A quantum dot of 14 unit cubes in two layers

Layer 1:
· · · · ·
A B · · ·
C D · · ·

Layer 2:
· E · · ·
· F G H I
J K L M N

Layers are stacked along z, with x to the right and y up the page. Bound the lowest eigenvalue λ of the continuum −∇² in the union of A to N, with ψ = 0 on its surface. Which shared faces matter most to the lower bound?

Bounds are rounded outwards (lower ones down, upper ones up). Gaps and losses come from the printed bounds.

Enlarging the dot lowers λ, so the enclosing 5×3×2 box gives λ ≥ π²(1/25 + 1/9 + 1/4) ≥ 3.958. The ball of the same volume 14, with a radius just under 1.4952, lies lower too (Faber–Krahn), so λ ≥ π²/1.4952² ≥ 4.414. Along a wall-to-wall chord of length ℓ, the kinetic energy is at least π²/ℓ² per unit probability. Summed over the axis-parallel chords through a point, 1/ℓ² is 1/25 + 1/9 + 1/4 = 361/900 in K; 1/16 + 1/9 + 1/4 = 61/144 in F; 1/4 + 1/4 + 1/4 = 3/4 in B, C and D; 1/25 + 1/4 + 1 = 129/100 in J, L, M and N; 1/16 + 1/4 + 1 = 21/16 in G, H and I; 1/4 + 1/4 + 1 = 3/2 in A; and no less in E. So λ ≥ 361π²/900 ≥ 3.958.

A plane section, which costs at least its own lowest level (certified separately), can replace two of the chords. Each cube then pays for its section and for the chord normal to it.

normal | sections and their lower bounds | a cheapest cube | λ ≥
x | BDEFK 4.69; ACJ 9.58; GL, HM, IN 12.33 | K: 4.69 + π²/25 | 5.08
y | CDJKLMN 4.69; ABFGHI 8.50; E 19.73 | K: 4.69 + π²/9 | 5.78
z | EFGHIJKLMN 3.01; ABCD 4.93 | F: 3.01 + π²/4 | 5.47

The inscribed 4×2×1 box FGHIKLMN gives λ ≤ 21π²/16 ≤ 12.96. A better trial state mixes the normalized ground states of four boxes, each extended by zero: u₁ on FGHIKLMN (4×2×1, level 12.96), u₂ on ABCD (2×2×1, level 14.81), u₃ on BDFK (1×2×2, level 14.81) and u₄ on CDJK (2×1×2, level 14.81). Where they overlap, (∫uᵢuⱼ, ∫∇uᵢ·∇uⱼ) is (0.144, 0.800) for u₁u₃; (0.0447, 0.0486) for u₁u₄; (0.360, 2.67) for u₂u₃, u₂u₄ and u₃u₄. These are rounded to the safe side, and ψ = 9u₁ + 8u₂ + 10u₃ + 9u₄ has ∫ψ² ≥ 533.4014 and ∫|∇ψ|² ≤ 6122.3632, so λ ≤ 11.48.

Hersch's method gives each shared face its own number p, and adds p∫ψ² over that face to the energy on one side and −p∫ψ² on the other, which changes nothing in total. Each cube then separates into intervals with these Robin coefficients at their ends (∞ at walls), and λ is at least the lowest cube's level. The table gives each interval's two coefficients and its ground state, with rounded constants and coordinates measured within the cube, and adds up the exact levels, each rounded down.

cube | x ends: ground state | y | z | level ≥
A | (∞, −1.4): sinh(1.14x) | (−0.9, ∞): sin(0.542(1−y)) | (∞, ∞): sin(πz) | −1.31 + 0.29 + 9.86 = 8.84
B | (1.4, ∞): sin(2.15(1−x)) | (−0.3, ∞): sin(1.35(1−y)) | (∞, −0.1): sin(1.50z) | 4.61 + 1.82 + 2.26 = 8.69
C | (∞, −0.8): sin(0.759x) | (∞, 0.9): sin(1.99y) | (∞, 1): sin(2.03z) | 0.57 + 3.97 + 4.11 = 8.65
D | (0.8, ∞): sin(1.96(1−x)) | (∞, 0.3): sin(1.74y) | (∞, −0.3): sin(1.35z) | 3.83 + 3.03 + 1.82 = 8.68
E | (∞, ∞): sin(πx) | (−3.3, ∞): sinh(3.29(1−y)) | (∞, ∞): sin(πz) | 9.86 − 10.83 + 9.86 = 8.89
F | (∞, 2): sin(2.29x) | (−0.4, 3.3): sin(0.884(1−y) + 0.26) | (0.1, ∞): sin(1.63(1−z)) | 5.23 + 0.78 + 2.66 = 8.67
G | (−2, 1.9): cosh(2.00(1−x) + 1.8) | (0.2, ∞): sin(1.69(1−y)) | (∞, ∞): sin(πz) | −4.01 + 2.85 + 9.86 = 8.70
H | (−1.9, 2): sinh(1.90(1−x) + 1.8) | (0, ∞): cos(πy/2) | (∞, ∞): sin(πz) | −3.61 + 2.46 + 9.86 = 8.71
I | (−2, ∞): sinh(1.92(1−x)) | (0, ∞): cos(πy/2) | (∞, ∞): sin(πz) | −3.67 + 2.46 + 9.86 = 8.65
J | (∞, −1.3): sinh(0.978x) | (∞, ∞): sin(πy) | (−1, ∞): (1−z) | −0.96 + 9.86 = 8.90
K | (1.3, 1.8): cos(1.55x − 0.70) | (∞, 0.4): sin(1.79y) | (0.3, ∞): sin(1.74(1−z)) | 2.41 + 3.20 + 3.03 = 8.64
L | (−1.8, 1.9): sinh(1.80(1−x) + 1.8) | (∞, −0.2): sin(1.43y) | (∞, ∞): sin(πz) | −3.24 + 2.05 + 9.86 = 8.67
M | (−1.9, 2): sinh(1.90(1−x) + 1.8) | (∞, 0): sin(πy/2) | (∞, ∞): sin(πz) | −3.61 + 2.46 + 9.86 = 8.71
N | (−2, ∞): sinh(1.92(1−x)) | (∞, 0): sin(πy/2) | (∞, ∞): sin(πz) | −3.67 + 2.46 + 9.86 = 8.65

Hence λ ≥ 8.64, set by K, which beats the planes' 5.78. Subdividing tightens this. Each row below uses the optimal p on its grid for the lower bound, and Rayleigh–Ritz with piecewise triquadratic functions for the upper one. Graded parts grow as 1:3:5 from both ends.

parts per side | numbers p | functions | lower | upper | gap/upper | time
1 | 19 | 39 | 8.70 | 10.20 | 15% | 10 ms
2 equal | 244 | 567 | 9.12 | 9.97 | 8.5% | 40 ms
4 equal | 2320 | 5775 | 9.47 | 9.89 | 4.2% | 0.4 s
4 graded | 2320 | 5775 | 9.57 | 9.86 | 2.9% | 0.4 s
6 graded | 8244 | 20999 | 9.69 | 9.84 | 1.5% | 3.4 s

The undivided cubes give 8.708 with optimal p. Here one face at a time is held at p = 0, a plain Neumann cut, and the others are re-optimized.

face | size of its best p | λ ≥ | loss
F–G | 2.03 | 8.107 | 0.601
K–L | 1.76 | 8.374 | 0.334
A–B | 1.45 | 8.390 | 0.318
J–K | 1.36 | 8.447 | 0.261
E–F | 3.33 | 8.451 | 0.257
C–D | 0.78 | 8.542 | 0.166
C–J | 0.99 | 8.587 | 0.121
F–K | 0.49 | 8.599 | 0.109
A–C | 0.89 | 8.608 | 0.100
D–K | 0.23 | 8.680 | 0.028
B–D | 0.23 | 8.688 | 0.020
B–F | 0.20 | 8.691 | 0.017
L–M | 1.93 | 8.698 | 0.010
G–H | 1.89 | 8.699 | 0.009

No other face costs more than the last row.